Enclosing the natural occupation numbers of HOAl

HOAl is linear, in the order H–O–Al along z. It has O–H = 0.96 Å and O–Al = 1.69 Å. Ĥ is the Coulomb Hamiltonian of 10 electrons (12 more are frozen) in 9 orbitals: 5σ² 6σ² 2π⁴ 7σ² of Hartree–Fock (RHF) in cc-pVDZ, and the 4 virtual combinations closest to the STO-3G space. Its rounded integrals define a finite-basis problem, not the continuum one. Energies are in mEh, with totals counted from E(RHF) = −317.405 Eh. The Fock levels are 5σ −1291 (78% on O), 6σ −704 (64% on O), 2π −488 (94% on O), 7σ −314 (95% on Al), 3π 229 (94% on Al), 8σ 409 (59% on Al) and 9σ 687 (41% on H). Percentages are uncertified weights of orbitals on atoms and, below, of vectors in excitations i → a of the RHF determinant (only the largest are listed).

ψ is the lowest of 1436 ¹A₁ states (in C₂v), and n₁ ≥ … ≥ n₉ are the eigenvalues of its spin-summed one-electron density matrix. Given sharp floors L under its energy and β under the next level, bound them from the energies E and occupations of trial states φ: the normalized Møller–Plesset wavefunctions through a given order. Bounds are rounded outwards. Widths are taken from the printed bounds; other table entries, intermediate steps and diagnostics use unrounded values.

As an exception, sums of occupations come from their rounded bounds. The margin (±) from Weyl's inequality is rounded up.

The second ¹A₁ level (89% 2π → 3π), rounded down, is β = 318. A verified Cholesky factorization of Ĥ − β plus a rank-one term proves that only ψ lies below it (this step needs the whole matrix, and is not timed below). A converged Temple bound gives L ≈ −58.8534. By Eckart, the angle between φ and ψ has sin²θ ≤ (E − L)/(β − L). Half of any orbital's occupation is a probability, sin²α, and no measurement separates two states by more than their angle, so α moves by at most θ. By min–max this holds for each n_k.

Order 2 lies 1.9100 above L, so θ ≤ arcsin √(1.9100/376.853) ≈ 0.07126. Its n₆ = 0.0219 has α = 0.1049, so ψ's lies between 2 sin²(0.1049 − θ) and 2 sin²(0.1049 + θ), in [0.002, 0.062]. Its n₅ = 1.9633 has α = 1.4349, so ψ's lies between 2 sin²(1.4349 − θ) and 2 sin²(1.4349 + θ), in [1.915, 1.992]. Weyl's inequality with the trace distance gives only n₆ = 0.0219 ± 0.143, which does not even prove it positive. The last column divides by the uncertified true n₆ = 0.0303.
φ | dimension | ms to find φ | E − L | θ ≤ | true θ (uncertified) | n₅ of φ | of ψ | n₆ of φ | of ψ | width/n₆
RHF | 1 | <0.1 | 58.9 | 0.407 | 0.22 | 2 | [1.687, 2] | 0 | [0, 0.313] | 10
order 1 | 78 | 2 | 8.02 | 0.147 | 0.094 | 1.9802 | [1.881, 2] | 0.0136 | [0, 0.104] | 3.4
order 2 | 751 | 4 | 1.91 | 0.0713 | 0.040 | 1.9633 | [1.915, 1.992] | 0.0219 | [0.002, 0.062] | 2.0
order 3 | 1380 | 5 | 0.893 | 0.0488 | 0.021 | 1.9556 | [1.922, 1.980] | 0.0278 | [0.009, 0.056] | 1.6
order 4 | 1436 | 7 | 0.744 | 0.0445 | 0.014 | 1.9523 | [1.921, 1.976] | 0.0289 | [0.011, 0.054] | 1.4
order 6 | 1436 | 9 | 0.957 | 0.0505 | 0.013 | 1.9506 | [1.914, 1.978] | 0.0300 | [0.010, 0.060] | 1.7
order 8 | 1436 | 12 | 1.48 | 0.0627 | 0.015 | 1.9504 | [1.904, 1.982] | 0.0303 | [0.007, 0.069] | 2.0

With order 4's θ ≤ 0.0445:
occupation | φ's natural orbital | in φ | α | in ψ
n₁ | 92% 5σ | 1.9948 | 1.5200 | [1.981, 2]
n₂, n₃ | 100% 2π | 1.9921 | 1.5080 | [1.977, 2]
n₄ | 91% 6σ | 1.9781 | 1.4661 | [1.955, 1.993]
n₅ | 98% 7σ | 1.9523 | 1.4157 | [1.921, 1.976]
n₆, n₇ | 100% 3π | 0.0289 | 0.1204 | [0.011, 0.054]
n₈ | 84% 9σ | 0.0207 | 0.1019 | [0.006, 0.043]
n₉ | 84% 8σ | 0.0121 | 0.0778 | [0.002, 0.030]

The weak occupations, from n₆ on, add up to [0.03, 0.19], while 10 less the others gives [0.03, 0.19]. Between 0.02 and 1.98, a common rule for choosing active orbitals, lies n₅, and 7 others remain undecided. Lowering L by 0.1 would widen n₆ to [0.010, 0.056], by 1 to [0.005, 0.071] and by 10 to [0, 0.162].

Varying O–Al, with new orbitals, order 4 gives:
O–Al | E − L | β − L | θ ≤ | n₅ of φ | of ψ | n₆ of φ | of ψ
1.50 Å | 0.369 | 435 | 0.0292 | 1.9588 (7σ) | [1.940, 1.974] | 0.0267 (3π) | [0.014, 0.042]
1.69 Å | 0.744 | 377 | 0.0445 | 1.9523 (7σ) | [1.921, 1.976] | 0.0289 (3π) | [0.011, 0.054]
2.00 Å | 1.93 | 298 | 0.0805 | 1.9413 (7σ) | [1.874, 1.984] | 0.0319 (3π) | [0.004, 0.085]
2.30 Å | 4.16 | 239 | 0.133 | 1.9315 (7σ) | [1.804, 1.995] | 0.0340 (3π) | [0, 0.136]
2.70 Å | 10.8 | 183 | 0.246 | 1.9209 (7σ) | [1.627, 2] | 0.0363 (3π) | [0, 0.277]